Casimir inequalities for the spin-½ Heisenberg cross-coupled ladder

Each cell n ∈ ℤ has spins aₙ and bₙ of length ½ (ħ = 1), and

H = Σₙ [aₙ·aₙ₊₁ + bₙ·bₙ₊₁ + aₙ·bₙ + 2 (aₙ·bₙ₊₁ + bₙ·aₙ₊₁)].

Bound the ground-state energy per cell, e, in exact rationals by adding angular momenta.

Bounds and percentage ranges are rounded outwards (lower ends down, upper ends up). The gap and percentages come from the printed bounds.

Averaged over n, let x = ⟨aₙ·aₙ₊₁ + bₙ·bₙ₊₁⟩/2, y = ⟨aₙ·bₙ⟩ and z = ⟨aₙ·bₙ₊₁ + bₙ·aₙ₊₁⟩/2, so that e = 2x + y + 4z. A block here is two groups of spins, with one coupling inside each and one between them. The pairs in a group of total length A add up to [A(A + 1) − Σs(s + 1)]/2, and groups of lengths A ≥ B have a scalar product in [−B(A + 1), AB]. A block's lowest level, averaged over its images under the lattice's symmetries, is a linear inequality on the means, and a linear program combines these.

Single bonds give x ≥ −3/4, y ≥ −3/4 and z ≥ −3/4, so e ≥ −3/2 − 3/4 − 3 = −21/4 = −5.25.

Blocks of three spins:
- a₂·(a₁ + a₃) ≥ −½×(1 + 1), so x ≥ −1/2 (the last optimum had −3/4).
- (a₁ + b₁ + a₂)² ≥ 3/4 (spin ½ or more) puts its three pairs' sum at or above (3/4 − 3×3/4)/2, so x + y + z ≥ −3/4 (was −9/4).
- b₂·(a₁ + a₃) ≥ −½×(1 + 1), so z ≥ −1/2 (was −3/4).
Then e = x + (x + y + z) + 3z ≥ −1/2 − 3/4 − 3/2 = −11/4 = −2.75. An optimal point is x = −1/2, y = 1/4, z = −1/2.

Blocks of four spins:
- b₂·(a₁ + b₁ + a₃) ≥ −½×(3/2 + 1), so x + 2z ≥ −5/4 (was −3/2).
Then e = (x + y + z) + (x + 2z) + z ≥ −3/4 − 5/4 − 1/2 = −5/2 = −2.5. An optimal point is x = −1/4, y = 0, z = −1/2.

Blocks of five spins:
- With a₂ + b₂ of length 0 or 1, 2 (a₂ + b₂)·(a₁ + b₁ + a₃) + 5 a₂·b₂ is at least 0 − 15/4 = −15/4 or −5 + 5/4 = −15/4, so 6x + 5y + 6z ≥ −15/4 (was −9/2).
Then e = (1/5)(6x + 5y + 6z) + (4/5)(x + 2z) + (6/5)z ≥ −3/4 − 1 − 3/5 = −47/20 = −2.35. An optimal point is x = −1/4, y = 3/20, z = −1/2.

Blocks of six spins:
- With a₂ + b₂ of length 0 or 1, (a₂ + b₂)·(a₁ + b₁ + a₃ + b₃) + 3 a₂·b₂ is at least 0 − 9/4 = −9/4 or −3 + 3/4 = −9/4, so 4x + 3y + 4z ≥ −9/4 (was −51/20).
Then e = (1/3)(4x + 3y + 4z) + (2/3)(x + 2z) + (4/3)z ≥ −3/4 − 5/6 − 2/3 = −9/4 = −2.25. An optimal point is x = −1/4, y = 1/4, z = −1/2.

All two-group blocks of up to six among seven consecutive spins (ordered a₁, b₁, a₂, …), with 7 unknowns, stay at −9/4.

From above, take products of blocks in which two groups at full length are coupled to their least total spin. The projection theorem gives the moments, and a bond between blocks has their product. Periods of 1, 2, 3 and 4 cells were searched.
- Single spins, repeated every two cells: point a₁, b₁ up and a₂, b₂ down. Then x = −1/4, y = 1/4 and z = −1/4, so e ≤ −5/4 = −1.25.
- Pairs, repeated every cell: couple b₁ with a₂ to a singlet, so that ⟨b₁·a₂⟩ = −3/4. Then x = 0, y = 0 and z = (−3/4 + 0)/2 = −3/8, so e ≤ −3/2 = −1.5.
- Up to four spins: nothing lower was found.

Numerically, weighted clusters of 13 spins certify e ≥ −1.986 (4 s for the best cluster tried), and a matrix-product state of bond dimension 32 certifies e ≤ −1.936 (0.7 s). The gap between the rational bounds −9/4 and −3/2 is 0.750, about 39% of |e| ≈ 1.936. By the numerical bounds, the rational lower bound's own error is 35 to 42% of that gap.

The matrix-product state has x = −0.2427, y = 0.2073 and z = −0.4147 (uncertified). Its excess over −9/4 is the sum of each inequality's slack times its multiplier:

inequality | slack | multiplier | product
4x + 3y + 4z ≥ −9/4 | 0.2423 | 1/3 | 0.0808
x + 2z ≥ −5/4 | 0.1779 | 2/3 | 0.1186
z ≥ −1/2 | 0.0853 | 4/3 | 0.1137

These products, from the rounded means, add up to 0.3131.

With coupling J on the z bonds, e = 2x + y + 2Jz. Other blocks then matter too:
- a₂·(a₁ + b₂ + a₃) ≥ −½×(3/2 + 1), so 2x + y ≥ −5/4.
- a₂·(a₁ + b₁ + a₃) ≥ −½×(3/2 + 1), so 2x + z ≥ −5/4.
- a₂·(a₁ + b₁ + a₃ + b₃) ≥ −½×(2 + 1), so x + z ≥ −3/4.

J | optimal x, y, z | e ≥
0 to 2/3 | −1/2, −1/4, 1/8 | −5/4 + (1/4)J
2/3 to 1 | −1/2, 1/4, −1/4 | −3/4 − (1/2)J
1 to 4 | −1/4, 1/4, −1/2 | −1/4 − J